Barta bounds for the 7hφ level of NC¹²⁺ at R = 5

An electron in ℝ³ has H = −½Δ − 7/r_A − 6/r_B in atomic units, with A and B fixed 5 apart. With ξ = (r_A+r_B)/5 and η = (r_B−r_A)/5, 7hφ is ρ³e^(3iφ)f(ξ)g(η), in cylindrical ρ and φ, where f has one node and g has 2 nodes. We enclose its energy E without any integral.

Bounds are rounded outwards (lower ones down, upper ones up). Gaps come from the printed bounds.

For E = −(2/25)p², 2r_Ar_B(H−E) acts on fg as the sum of
X = −(ξ²−1)∂² − 8ξ∂ + p²(ξ²−1) − 65ξ and Y = −(1−η²)∂² + 8η∂ + p²(1−η²) − 5η.
X's second eigenvalue α and Y's third β grow with p and cancel at 7hφ, so α + β ≥ 0 at some p proves E ≥ −(2/25)p². Barta's inequality, applied between the nodes, keeps them within the ranges of Xf/f and Yg/g for trial functions with the right numbers of nodes. These ratios have poles unless Xf and Yg vanish at the nodes.

From below, take p = 4.46, t = (ξ−1)/(ξ+1) in [0,1), and f = (ξ+1)^(3.29) e^(−4.46ξ)h(t). Then Xf/f has the term (8.92×7.29 − 65)ξ ≥ 0.0268, and the rest is −42.5068 − 20.6941t − [t(1−t)²h″ + (4 − 13.26t − 8.58t²)h′]/h. Put h = (t−0.268)exp(∫v dt) with v ≈ 0.5917, which makes Xf vanish at 0.268. That makes the rest
−29.9481 − 2.5690t + 4.5934t² − 0.3501t³,
whose turning and end values are −29.9481 at t = 0, −30.3154 at 0.29 and −28.2738 at 1. Adding the ξ term's 0.0268, α ≥ −30.289.
Put g = (η+0.3)(η−0.47)exp(∫v dη) with v = ℓ + (η+0.3)(η−0.47)(−0.12), where ℓ ≈ 0.4220 + 1.4731η has the least degree that makes Yg vanish at −0.3 and 0.47. Then Yg/g = 19.8916 − 5η − 19.8916η² − (1−η²)(1.6862 + 1.0710η + 2.1253η² − 0.3585η³ + 0.0144η⁴) + 8η(0.4389 + 1.4935η − 0.12η²) − (−13.1261 − 2.6687η − 5.9334η² + 0.48η³), the last bracket coming from differentiating the factor (η+0.3)(η−0.47). That is
31.3315 + 0.1088η − 2.4491η² − 0.0106η³ + 2.1109η⁴ − 0.3585η⁵ + 0.0144η⁶,
whose turning and end values are 31.2680 at η = −1, 30.6262 at −0.72, 31.3327 at 0.02, 30.5939 at 0.83 and 30.7476 at 1. So β ≥ 30.593, α + β ≥ 0.304, and E ≥ −(2/25)(4.46)² ≥ −1.592. Here and below, coefficients are shown rounded, but each step and value uses the exact ones.

From above, take p = 4.39, and f = (ξ+1)^(3.4) e^(−4.39ξ)h(t). Then Xf/f has the term (8.78×7.4 − 65)ξ ≤ −0.028, and the rest is −43.452 − 21.76t − [t(1−t)²h″ + (4 − 12.76t − 8.8t²)h′]/h. Put h = (t−0.274)exp(∫v dt) with v ≈ 0.543, which makes Xf vanish at 0.274. That makes the rest
−31.026 − 4.448t + 4.284t² − 0.295t³,
whose turning and end values are −31.026 at t = 0, −32.226 at 0.55 and −31.485 at 1. Adding the ξ term's −0.028, α ≤ −31.05.
Put g = (η+0.3)(η−0.47)exp(∫v dη) with v = ℓ + (η+0.3)(η−0.47)(−0.08), where ℓ ≈ 0.422 + 1.473η has the least degree that makes Yg vanish at −0.3 and 0.47. Then Yg/g = 19.272 − 5η − 19.272η² − (1−η²)(1.674 + 1.128η + 2.141η² − 0.238η³ + 0.006η⁴) + 8η(0.433 + 1.487η − 0.08η²) − (−13.140 − 2.509η − 5.920η² + 0.32η³)
= 30.737 − 0.154η − 1.925η² + 0.406η³ + 2.135η⁴ − 0.238η⁵ + 0.006η⁶,
whose turning and end values are 30.939 at η = −1, 30.315 at −0.69, 30.740 at −0.04, 30.290 at 0.65 and 30.968 at 1. So β ≤ 30.97, α + β ≤ −0.08, and E ≤ −(2/25)(4.39)² ≤ −1.541.

At p = 4.46, α's floor −30.289 becomes −39.63 with the node 0.268 at 0.258 and −32.92 with the node 0.268 at 0.278. At p = 4.46, β's floor 30.593 becomes 29.33 with the node −0.3 at −0.35, 25.43 with the node −0.3 at −0.25, 23.17 with the node 0.47 at 0.42, 28.66 with the node 0.47 at 0.52 and 30.27 without the coefficient −0.12. Without (ξ+1)^(3.29), Xf/f would fall like −29.32ξ and give no bound.

Tuning p, the nodes and the polynomials in the two exponents, of the listed degrees in t and η, gives these bounds on E. It starts from a fit to the finite-difference results below. The slack is how far the floors lie under α and β at the true p.
degrees | lower | upper | gap/(−E) | slack under α, β | time
1, 2 | −1.583 | −1.548 | 2.2% | 0.09, 0.2 | 80 ms
1, 3 | −1.581 | −1.550 | 2.0% | 0.09, 0.2 | 90 ms
2, 4 | −1.5760 | −1.5742 | 0.11% | 0.02, 0.03 | 90 ms
2, 5 | −1.5757 | −1.5745 | 0.076% | 0.02, 0.02 | 90 ms
3, 6 | −1.57486 | −1.57474 | 0.0076% | 0.0002, 0.0007 | 0.1 s
4, 8 | −1.5748368 | −1.5748315 | 0.00034% | 4×10⁻⁵, 8×10⁻⁵ | 0.1 s
5, 10 | −1.57483416 | −1.57483378 | 2.4×10⁻⁵% | 1×10⁻⁶, 5×10⁻⁶ | 0.2 s

Finite differences, uncertified, give E ≈ −1.57483 and α = −β ≈ −30.74, with f vanishing at t ≈ 0.271 and g vanishing at η ≈ −0.305 and 0.473.